Bounds from closed walks for the Hubbard model on the square bilayer at n = 1

Spin-½ electrons move on an infinite two-dimensional lattice with sites A and B in each cell. Each cell's bonds, with the far end's cell offset in brackets, are of two types:
  α: A–A(1,0), B–B(1,0), A–A(0,1), B–B(0,1), with t = 1
  β (between the layers): A–B, with t = 1.5
Each site has five bonds.

  H = −Σ_bonds t T_ij + Σ_sites U d_i,

with T_ij = Σ_σ (c†_iσ c_jσ + h.c.), n_i = n_i↑ + n_i↓ and d_i = n_i↑ n_i↓. Here U = 5. There is n = 1 electron per site, and e is the ground-state energy per site. What do closed walks prove about e and ⟨d⟩?

Bounds are rounded outwards (lower ones down, upper ones up). Gaps come from the printed bounds.

The Langer–Mattis bound. The lattice is bipartite, so averaging over particle–hole conjugation makes every ⟨n_iσ⟩ = ½. Then b_iσ = (2n_i,−σ − 1)c_iσ has {b, b†} = 1 and ⟨{c, b†}⟩ = 0, so c and b obey Pauli's principle as two orbitals would. Since d = (c†b + b†c)/4 + n_σ/2, H is quadratic in them apart from U/4 per site, and a level ε of the hopping matrix gives the block [[ε, 0.625], [0.625, 0]] for each spin. Filling the negative levels gives
  e ≥ 1.25 − avg √(ε² + 1.5625),
where avg is the mean over that matrix's spectrum. The Fermi sea in a staggered magnetic field ±Δ has ⟨d_i⟩ = ¼ − m_i², m_i being its staggered shift of ⟨n_i↑⟩. With |U|m² ≥ 2Δm − Δ²/|U|,
  e ≤ 1.25 + Δ²/5 − avg √(ε² + Δ²).

At wave vector k the levels solve ε² + (4 cos k₁ + 4 cos k₂)ε + 1.75 + 2 cos 2k₁ + 4 cos(k₁ + k₂) + 4 cos(k₁ − k₂) + 2 cos 2k₂ = 0. Let w count the walks of j steps to each site, weighted by the product of their t. Then Σw², averaged over the start, is M_2j = avg ε^2j.
  From A (and likewise B), by j:
    1: 1.5 on B; 1 on A(−1,0), A(0,−1), A(0,1), A(1,0). Σw² = 6.25.
    2: 6.25 on A; 3 on B(−1,0), B(0,−1), B(0,1), B(1,0); 2 on A(−1,−1), A(−1,1), A(1,−1), A(1,1); 1 on A(−2,0), A(0,−2), A(0,2), A(2,0). Σw² = 95.0625.
    3: 21.375 on B; 15.75 on 4 sites; 9 on 4 sites; 4.5 on 4 sites; 3 on 8 sites; 1 on 4 sites. Σw² ≈ 1930.1.
    4: 95.0625 on A; 67.5 on 4 sites; 51 on 4 sites; 29.5 on 4 sites; 18 on 8 sites; 6 on 8 sites; 4 on 8 sites; 1 on 4 sites. Σw² ≈ 44159.
Carried on to j = 6, this gives M_2 = 6.25, M_4 = 95.0625, M_6 ≈ 1930.1, M_8 ≈ 44159, M_10 ≈ 1075700 and M_12 ≈ 27245000. Numbers marked ≈ are rounded from exact fractions, which the later steps use.

In x = ε², the square root has negative even derivatives and positive odd ones. So Gauss's quadrature overestimates its mean, and Radau's, with an extra node at x = 0, underestimates it.
  One Gauss node, at M_2: e ≥ 1.25 − √(6.25 + 1.5625) ≥ −1.5451.
  One Radau node, at M_4/M_2 = 15.21 with weight M_2²/M_4 = 625/1521, and Δ = 1.9: 1.25 + 0.722 − (896/1521) × 1.9 − (625/1521)√(15.21 + 3.61) gives e ≤ −0.9298.
More nodes are zeros of the orthogonal polynomials P_(j+1) = εP_j − a_j P_(j−1), with a_j = 6.25, 8.96, 6053/700, 284275/42371, ≈8.3618, ≈7.4158. An equation with ≈ has rounded coefficients, and the nodes solve the exact one. Each sum is of weight × square root, and its bound is certified from unrounded values.
  Gauss, to M_6: 112x² − 2672x + 6053 = 0 at 2.53463 and 21.32251; 0.80225 × 2.02414 + 0.19775 × 4.78383 ≈ 2.56987, so e ≥ −1.3199.
  Radau, to M_8, Δ = 1.8: x² − 30.566x + 156.09 ≈ 0 at 6.48068 and 24.08565; 0.38512 × 1.80000 + 0.48621 × 3.11780 + 0.12867 × 5.22739 ≈ 2.88173, so e ≤ −0.9837.
  Gauss, to M_10: x³ − 38.928x² + 355.58x − 451.91 ≈ 0 at 1.51124, 11.56903 and 25.84791; 0.65465 × 1.75321 + 0.25673 × 3.62375 + 0.08862 × 5.23550 ≈ 2.54203, so e ≥ −1.2921.
  Radau, to M_12, Δ = 1.7: x³ − 46.344x² + 582.25x − 1609.4 ≈ 0 at 3.84126, 15.53911 and 26.96356; 0.27699 × 1.70000 + 0.48934 × 2.59447 + 0.16897 × 4.29291 + 0.06470 × 5.46384 ≈ 2.81934, so e ≤ −0.9913.
Walks of 16 steps give −1.2855 ≤ e ≤ −0.9926, and of 24 steps give −1.2832 ≤ e ≤ −0.9929, and of 32 steps give −1.2830 ≤ e ≤ −0.9929, in <0.1 s. By Radau's rule the lower formula is at most −1.2829.

Anderson's bound instead spreads one cell of H − μN over equivalent terms of an operator h on the sites A01 A10 A11 B11 A12 A21, numbered from 1, and takes its lowest level over all particle numbers. Sites are named by position, so B10 is site B of cell (1,0). The best weights, at μ = 2.5, round to
  h = −4(T_13 + T_23 + T_35 + T_36)/4 − 1.5 T_34 + 10 d_3 − 5 n_3.
With 0, 1, 2, … electrons the lowest levels are about 0.00, −6.04, −8.090, −8.090, −8.090, −8.090, −8.090, −8.090, −8.090, −8.090, −8.090, −6.04, 0.00. The proved minimum gives e ≥ [−8.0902 + 2.5 × 2]/2 = −1.5451.
Below, U varies, and the best bounds' gap is relative to |upper bound|.
U | Langer–Mattis | cluster | upper bound | gap
1.25 | −1.8008 | −2.2070 | −1.7378 | 3.6%
2.5 | −1.5905 | −1.9520 | −1.4430 | 10%
5 | −1.2830 | −1.5451 | −0.9929 | 29%
10 | −0.9089 | −1.0181 | −0.5787 | 57%
20 | −0.5552 | −0.5235 | −0.3058 | 71%
The cluster is better at U = 20. At large U the two formulas tend to −12.5/|U| and −6.25/|U|.

Thus, at U = 5, −1.2830 ≤ e ≤ −0.9929. The lower bound comes from walks of 32 steps, by a separate certificate that is not shown. Since e is concave in U with slope ⟨d⟩, the chord to U = 20 gives ⟨d⟩ ≥ (−0.5235 + 0.9929)/15 ≥ 0.031, and that to U = 1.25 gives ⟨d⟩ ≤ (−0.9929 + 1.8008)/3.75 ≤ 0.216. Uncertified, the lower formula's slope is 0.101, and a mean-field state with about the energy of the upper bound has 0.134.